The one-dimensional soft-Coulomb model of [He–H–He]²⁺

Three electrons on a continuous line repel by w(r) = 1/√(r² + 1), in atomic units. Fixed nuclei of charges 2, 1 and 2 at x = −2.75, 0.25 and 2.75 attract each with v(x) = −2/√((x + 2.75)² + 1) − 1/√((x − 0.25)² + 1) − 2/√((x − 2.75)² + 1). E is the lowest doublet. Nuclear repulsion is not included.

Bounds, including those on v, orbital energies and Onsager's cost, are rounded outwards (lower ones down, upper ones up). Gaps and the percentage recovered come from the printed numbers.

Cutting the line at ±9 with Neumann conditions can only lower E, and v ≥ −0.600 outside. With one, two or three electrons out there, their repulsion dropped and the rest bounded as below, the energy is at least −4.327 − 0.600 = −4.927, −2.341 − 2 × 0.600 = −3.541 or −3 × 0.600 = −1.800. So a lower bound for |x| < 9 holds on the whole line, up to −4.927.

At the nuclei, v(−2.75) = −2 − 1/√10 − 2/√31.25 = −2.674, v(0.25) = −2/√10 − 1 − 2/√7.25 = −2.375 and v(2.75) = −2/√31.25 − 1/√7.25 − 2 = −2.729. Inside the cuts, orbitals 1 to 5 have energies of at least −2.341, −2.220, −1.894, −1.464, −1.159. Dropping w gives E ≥ −2 × 2.341 − 2.220 = −6.902.

Onsager: w is positive definite, so the three electrons with countercharges 1, 0.7 and 1 at −2.75, 0.25 and 2.75 have energy ≥ 0, self-terms included. In place of their repulsion, v becomes −1/√((x + 2.75)² + 1) − 0.3/√((x − 0.25)² + 1) − 1/√((x − 2.75)² + 1), at a cost of ½(3 + 1² + 0.7² + 1²)w(0) + 0.7w(2.5) + 0.7w(3) + w(5.5) ≤ 3.406. The new levels inside the cuts give E ≥ −2 × 1.029 − 0.948 − 3.406 = −6.412, recovering 43% of w's effect (about 1.14).

A preliminary trial state gives E ≤ −5.75. Bazley's inequality w ≥ P[P(w + c)⁻¹P]⁻¹P − c holds for any projection P and shift c > 0. If P keeps the orbital products with energy under the cutoff −5.75 + 3c, all others stay at or above −5.75, and a finite matrix gives the bound. Projected singly, the pairs in the orbitals (1,1,2), even or odd under exchange, would trade means for harmonic means:
pair | number | ⟨w⟩ | 1/⟨1/(w + 0.2)⟩ − 0.2
(1,1) even | 1 | 0.591 | 0.496
(1,2) odd | 1.5 | 0.383 − 0.123 ≈ 0.260 | 0.241
(1,2) even | 0.5 | 0.383 + 0.123 ≈ 0.506 | 0.398
First order is about −6.902 + 0.591 + 1.5 × 0.260 + 0.5 × 0.506 ≈ −5.668. The cutoff −5.15 keeps 37 doublets and gives −5.764. The best trial state's main configurations in the first eight orbitals have these uncertified weights.
orbitals | energy | in that matrix's lowest state | in the best trial state
(1,1,2) | −2 × 2.341 − 2.220 = −6.902 | 0.8966 | 0.8881
(1,1,3) | −2 × 2.341 − 1.894 = −6.576 | 0.0319 | 0.0322
(1,2,3) | −2.341 − 2.220 − 1.894 = −6.455 | 0.0245 | 0.0246
(2,3,3) | −2.220 − 2 × 1.894 = −6.008 | 0.0140 | 0.0164
(1,1,4) | −2 × 2.341 − 1.464 = −6.146 | 0.0138 | 0.0144
(1,2,5) | −2.341 − 2.220 − 1.159 = −5.720 | 0.0058 | 0.0067
(2,2,3) | −2 × 2.220 − 1.894 = −6.334 | 0.0053 | 0.0057
all others | – | 0.0081 | 0.0119

Rayleigh–Ritz with walls at ±9 gives upper bounds, and gaps are relative to w's effect, 1.14.
c | cutoff | Neumann states | lower | upper | gap | time
0.2 | −5.15 | 37 | −5.764 | −5.753 | 0.96% | 90 ms
0.5 | −4.25 | 105 | −5.7595 | −5.7571 | 0.21% | 0.11 s
1 | −2.75 | 339 | −5.75824 | −5.75766 | 0.051% | 0.25 s
2 | 0.25 | 1167 | −5.757881 | −5.757805 | 0.0067% | 1.4 s
At the fixed cutoff −2.75, c = 0.05 gives −5.75925, c = 0.5 gives −5.75851, c = 1 gives −5.75824 and c = 1.1 gives only the omitted states' −2.75 − 3 × 1.1 = −6.05. Altogether −5.757881 ≤ E ≤ −5.757805.

Moving the three nuclei gives:
spacings | nuclear repulsion | that plus E
2, 1.5 | 2w(1.5) + 2w(2) + 4w(3.5) = 3.1027 | [−3.59879, −3.59846]
2.5, 2 | 2w(2) + 2w(2.5) + 4w(4.5) = 2.5049 | [−3.66451, −3.66427]
3, 2.5 | 2w(2.5) + 2w(3) + 4w(5.5) = 2.0907786 | [−3.667103, −3.667026]
3.5, 3 | 2w(3) + 2w(3.5) + 4w(6.5) = 1.7901 | [−3.65170, −3.65120]
4.5, 4 | 2w(4) + 2w(4.5) + 4w(8.5) = 1.3863 | [−3.6187, −3.6175]
So along this path the total has a local minimum between (2.5, 2) and (3.5, 3).